Completing the square for a quartic potential on the line

(a) A particle on the line has H = −d²/dx² + V with V = x⁴/4 + |x|³/2 + 9|x| (ħ²/2m = 1). E₀ is its lowest energy among odd states. Bound E₀ from below by factorizing H, and from above by a trial state.
(b) As in (a), with V = x⁴/4 + 4|x|³ + 9|x|.

Bounds are rounded outwards (lower ones down, upper ones up). Gaps, and the percentages by which bounds miss, come from the rounded numbers as printed.

(a) Writing ψ = xf(|x|) makes f a radial function in 3 dimensions, with ∇²f = f″ + 2f′/x and weight x². Below, x stands for |x|.

For real W(x), integrating ‖f′ + Wf‖² by parts gives H = A†A + U, with A = d/dx + W and U = V + div W − W², where div W = W′ + 2W/x (it is enough to treat f that vanish near x = 0). As A†A ≥ 0, E₀ ≥ inf U, and a number lies under U if the difference can be written with no negative term.

With W = a, U = x⁴/4 + x³/2 + 9x − a² + 2a/x, and inf U is largest near a = 1.69. For W = 2,
  div W = 4/x and W² = 4
  U = x⁴/4 + x³/2 + 9x − 4 + 4/x
  x(U − 8) = x⁵/4 + x⁴/2 + 9x² − 12x + 4 = 9(x − 2/3)² + x⁵/4 + x⁴/2 ≥ 0
so E₀ ≥ 8.

With W = bx + a, U = x⁴/4 + x³/2 − b²x² + (9 − 2ab)x + 3b − a² + 2a/x, and inf U is largest near a = 0.397 and b = 2.14. For W = 17x/8 + 2/5,
  div W = 51/8 + 4/(5x) and W² = 289x²/64 + 17x/10 + 4/25
  U = x⁴/4 + x³/2 − 289x²/64 + 73x/10 + 1243/200 + 4/(5x)
  x(U − 16629/1600) = x⁵/4 + x⁴/2 − 289x³/64 + 73x²/10 − 1337x/320 + 4/5 = (x − 3/2)²[(x − 1/2)²(x/4 + 39311/28080) + (289/3120)(x − 25/102)²] + x⁴/135 + 281x³/8640 ≥ 0
so E₀ ≥ 16629/1600 > 10.393.

With W = kx² + bx + a, U = (1/4 − k²)x⁴ + (1/2 − 2bk)x³ − (2ak + b²)x² + (−2ab + 4k + 9)x + 3b − a² + 2a/x, and inf U is largest near a = 0.186, b = 2.62 and k = −0.313. For W = −9x²/25 + 67x/25 + 4/25,
  div W = −36x/25 + 201/25 + 8/(25x) and W² = 81x⁴/625 − 1206x³/625 + 4417x²/625 + 536x/625 + 16/625
  U = 301x⁴/2500 + 3037x³/1250 − 4417x²/625 + 4189x/625 + 5009/625 + 8/(25x)
  x(U − 1051/100) = 301x⁵/2500 + 3037x⁴/1250 − 4417x³/625 + 4189x²/625 − 6239x/2500 + 8/25 = (x − 1)²[(x − 1/3)²(301x/2500 + 878831/333750) + (6534/55625)(x − 287/594)²] + 11x³/1250 + x²/1250 ≥ 0
so E₀ ≥ 1051/100 = 10.51.

Upper bound. The mean energy of any trial state is at least E₀. The state f = e^(−a²x²/2) has ⟨xⁿ⁺²⟩/⟨xⁿ⟩ = (n + 3)/(2a²) and ⟨x⟩ = 2/(√π·a), and kinetic energy 3a²/2. So ⟨H⟩ = 3a²/2 + 15/(16a⁴) + 2/(√π·a³) + 18/(√π·a), which has a minimum near a = 1.60, and a = 8/5 gives E₀ ≤ 96/25 + 9375/65536 + 125/(256√π) + 45/(4√π) < 10.606.

So 10.510 ≤ E₀ ≤ 10.606, a gap of 0.91% of the height above the bottom of the well. Numerically (uncertified) E₀ ≈ 10.5942. On the same scale the lower bounds 8.000, 10.393 and 10.510 miss it by 24%, 1.9% and 0.79%, and the upper by 0.11%. In the numerical state, and for the last W, ⟨A†A⟩ makes up 3% of E₀ − 1051/100 and ⟨U − 1051/100⟩ the other 97%.

(b) With W = ax, U = x⁴/4 + 4x³ − a²x² + 9x + 3a, and inf U is largest near a = 3.54. For W = 7x/2,
  div W = 21/2 and W² = 49x²/4
  U = x⁴/4 + 4x³ − 49x²/4 + 9x + 21/2
  U − 21/2 = x⁴/4 + 4x³ − 49x²/4 + 9x = x(x − 3/2)²(x/4 + 11/4) + 2x(x − 73/64)² + 431x/2048 ≥ 0
so E₀ ≥ 21/2 = 10.5.

With W = bx + a, U = x⁴/4 + 4x³ − b²x² + (9 − 2ab)x + 3b − a² + 2a/x, and inf U is largest near a = 0.145 and b = 3.16. For W = 47x/15 + 19/120,
  div W = 47/5 + 19/(60x) and W² = 2209x²/225 + 893x/900 + 361/14400
  U = x⁴/4 + 4x³ − 2209x²/225 + 7207x/900 + 134999/14400 + 19/(60x)
  x(U − 301/25) = x⁵/4 + 4x⁴ − 2209x³/225 + 7207x²/900 − 38377x/14400 + 19/60 = (x − 4/5)²[(436921/99495)(x − 2211/6610)² + x³/4 + 857x²/99495] + 149x/120000 + 83/37500 ≥ 0
so E₀ ≥ 301/25 = 12.04.

Upper bound. The state f = e^(−a²x²/2) has ⟨xⁿ⁺²⟩/⟨xⁿ⟩ = (n + 3)/(2a²) and ⟨x⟩ = 2/(√π·a), and kinetic energy 3a²/2. So ⟨H⟩ = 3a²/2 + 15/(16a⁴) + 16/(√π·a³) + 18/(√π·a), which has a minimum near a = 1.84, and a = 11/6 gives E₀ ≤ 121/24 + 1215/14641 + 3456/(1331√π) + 108/(11√π) < 12.129.

So 12.040 ≤ E₀ ≤ 12.129, a gap of 0.73% of the height above the bottom of the well. Numerically (uncertified) E₀ ≈ 12.1272. On the same scale the lower bounds 10.500 and 12.040 miss it by 13% and 0.72%, and the upper by 0.015%. In the numerical state, and for the last W, ⟨A†A⟩ makes up 3% of E₀ − 301/25 and ⟨U − 301/25⟩ the other 97%.